Counting the levels of a sum of two powers

In the continuum in three dimensions, H = −∇² + V(r) (ħ = 1, mass ½), with V(r) = r^(3/2) − 1/r. For E = 13, 10 and 7, limit the number N(ℓ) of levels below E with angular momentum ℓ, and the total Σ(2ℓ + 1)N(ℓ).

Limits and their constants are rounded outwards to the digits shown (lower ones down, upper ones up), before being turned into whole counts. The tables' limits and the percentages come from the printed numbers.

In t = ln r, N(ℓ) counts the levels of −d²/dt² − q below −λ², where λ = ℓ + ½ and q = r²(E − V). At E = 13, q = r + 13r² − r^(7/2), which peaks at r ≈ 3.8 and vanishes at 5.58. As q ≤ 84.58 ≤ 9.5², only ℓ ≤ 8 can count (Hardy). Each nodal interval needs its own share of ∫q₊^p dt, where q₊ = max(q, 0) (Bargmann for p = 1, otherwise Glaser–Martin–Grosse–Thirring):
∫q₊ dt ≈ 90.706, times 1/2, gives N ≤ 45.36/λ
∫q₊² dt ≈ 5117.8, times 3/16, gives N ≤ 959.6/λ³
∫q₊⁴ dt ≈ 2.5149×10⁷, times 945/8192, gives N ≤ 2902000/λ⁷
∫√q₊ dt ≈ 15.786, times 2/π, gives N ≤ 10.05, as V is monotonic (Calogero–Cohn)
Solvable wells in t, with y ∝ r^b, give both limits. Morse's c + A(2y − y²) has ⌈(√A − √(λ² − c))/|b| − ½⌉ levels. A negative count means none. Interval arithmetic proves:
(a) Aimed at ℓ = 0, y = (r/3.8)² allows q ≥ 84(2y − y²), so N ≥ ⌈4.082 − λ/2⌉.
(b) Aimed at ℓ = 0, y = (r/3.8)^(3/2) allows q ≤ 0.01 + 86(2y − y²), so N ≤ ⌈5.683 − 2√(λ² − 0.01)/3⌉.
The table has the three integral limits that depend on λ, which are to be rounded down, and the lettered ones, which are to be rounded up. Then come the range that all the limits prove, Calogero and Cohn's included, and the true N from a validated node count.
ℓ | p=1 | p=2 | p=4 | (a) | (b) | proved | N
0 | 90.8 | 7680 | 372000000 | 3.83 | 5.36 | 4–6 | 5
1 | 30.3 | 285 | 170000 | 3.33 | 4.69 | 4–5 | 4
2 | 18.2 | 61.5 | 4760 | 2.83 | 4.02 | 3–5 | 4
3 | 12.96 | 22.4 | 452 | 2.33 | 3.36 | 3–4 | 3
4 | 10.1 | 10.6 | 77.7 | 1.83 | 2.69 | 2–3 | 3
5 | 8.25 | 5.77 | 19.1 | 1.33 | 2.02 | 2–3 | 2
6 | 6.98 | 3.50 | 5.92 | 0.83 | 1.36 | 1–2 | 1
7 | 6.05 | 2.28 | 2.18 | 0.33 | 0.69 | 1 | 1
8 | 5.34 | 1.57 | 0.91 | −0.17 | 0.02 | 0 | 0
The total, 135, is bracketed by 4 + 12 + 15 + 21 + 18 + 22 + 13 + 15 = 120 and 6 + 15 + 25 + 28 + 27 + 33 + 26 + 15 = 175. For ℓ ≤ 8, Bargmann alone allows 785, and all the integrals 374. Numerically, as λ rises from ½, N drops at λ ≈ 0.80, 2.65, 4.53, 6.40 and 8.27. These have Σλ ≈ 22.65 and Σλ³ ≈ 939.8, which are 50% and 98% of their Lieb–Thirring limits, 45.36 and 959.6.

At E = 10, q = r + 10r² − r^(7/2), which peaks at r ≈ 3.2 and vanishes at 4.71. As q ≤ 47 ≤ 7.5², only ℓ ≤ 6 can count. The integrals are about 50.841, 1589.4, 2409400 and 11.979, so N ≤ 25.43/λ, 298.1/λ³, 278000/λ⁷ and 7.63.
(a) Aimed at ℓ = 0, y = (r/3.2)² allows q ≥ −0.09 + 47(2y − y²), so N ≥ ⌈2.927 − √(λ² + 0.09)/2⌉.
(b) Aimed at ℓ = 0, y = (r/3.2)^(3/2) allows q ≤ 0.03 + 47(2y − y²), so N ≤ ⌈4.071 − 2√(λ² − 0.03)/3⌉.
ℓ | p=1 | p=2 | p=4 | (a) | (b) | proved | N
0 | 50.9 | 2390 | 35600000 | 2.63 | 3.76 | 3–4 | 3
1 | 16.96 | 88.4 | 16300 | 2.16 | 3.08 | 3–4 | 3
2 | 10.2 | 19.1 | 456 | 1.66 | 2.41 | 2–3 | 2
3 | 7.27 | 6.96 | 43.3 | 1.17 | 1.75 | 2 | 2
4 | 5.66 | 3.28 | 7.44 | 0.67 | 1.08 | 1–2 | 1
5 | 4.63 | 1.80 | 1.83 | 0.17 | 0.41 | 1 | 1
6 | 3.92 | 1.09 | 0.57 | −0.33 | −0.26 | 0 | 0
The total, 56, is bracketed by 3 + 9 + 10 + 14 + 9 + 11 = 56 and 4 + 12 + 15 + 14 + 18 + 11 = 74.

At E = 7, q = r + 7r² − r^(7/2), which peaks at r ≈ 2.6 and vanishes at 3.75. As q ≤ 21.6 ≤ 5.5², only ℓ ≤ 4 can count. The integrals are about 23.792, 339.77, 108520 and 8.3933, so N ≤ 11.90/λ, 63.71/λ³, 12520/λ⁷ and 5.35.
(a) Aimed at ℓ = 0, y = (r/2.6)² allows q ≥ 21(2y − y²), so N ≥ ⌈1.791 − λ/2⌉.
(b) Aimed at ℓ = 0, y = (r/2.6)^(3/2) allows q ≤ 0.01 + 22(2y − y²), so N ≤ ⌈2.627 − 2√(λ² − 0.01)/3⌉.
ℓ | p=1 | p=2 | p=4 | (a) | (b) | proved | N
0 | 23.8 | 510 | 1610000 | 1.54 | 2.31 | 2–3 | 2
1 | 7.94 | 18.9 | 733 | 1.04 | 1.63 | 2 | 2
2 | 4.76 | 4.08 | 20.6 | 0.54 | 0.97 | 1 | 1
3 | 3.40 | 1.49 | 1.95 | 0.04 | 0.30 | 1 | 1
4 | 2.65 | 0.70 | 0.34 | −0.46 | −0.37 | 0 | 0
The total, 20, is bracketed by 2 + 6 + 5 + 7 = 20 and 3 + 6 + 5 + 7 = 21.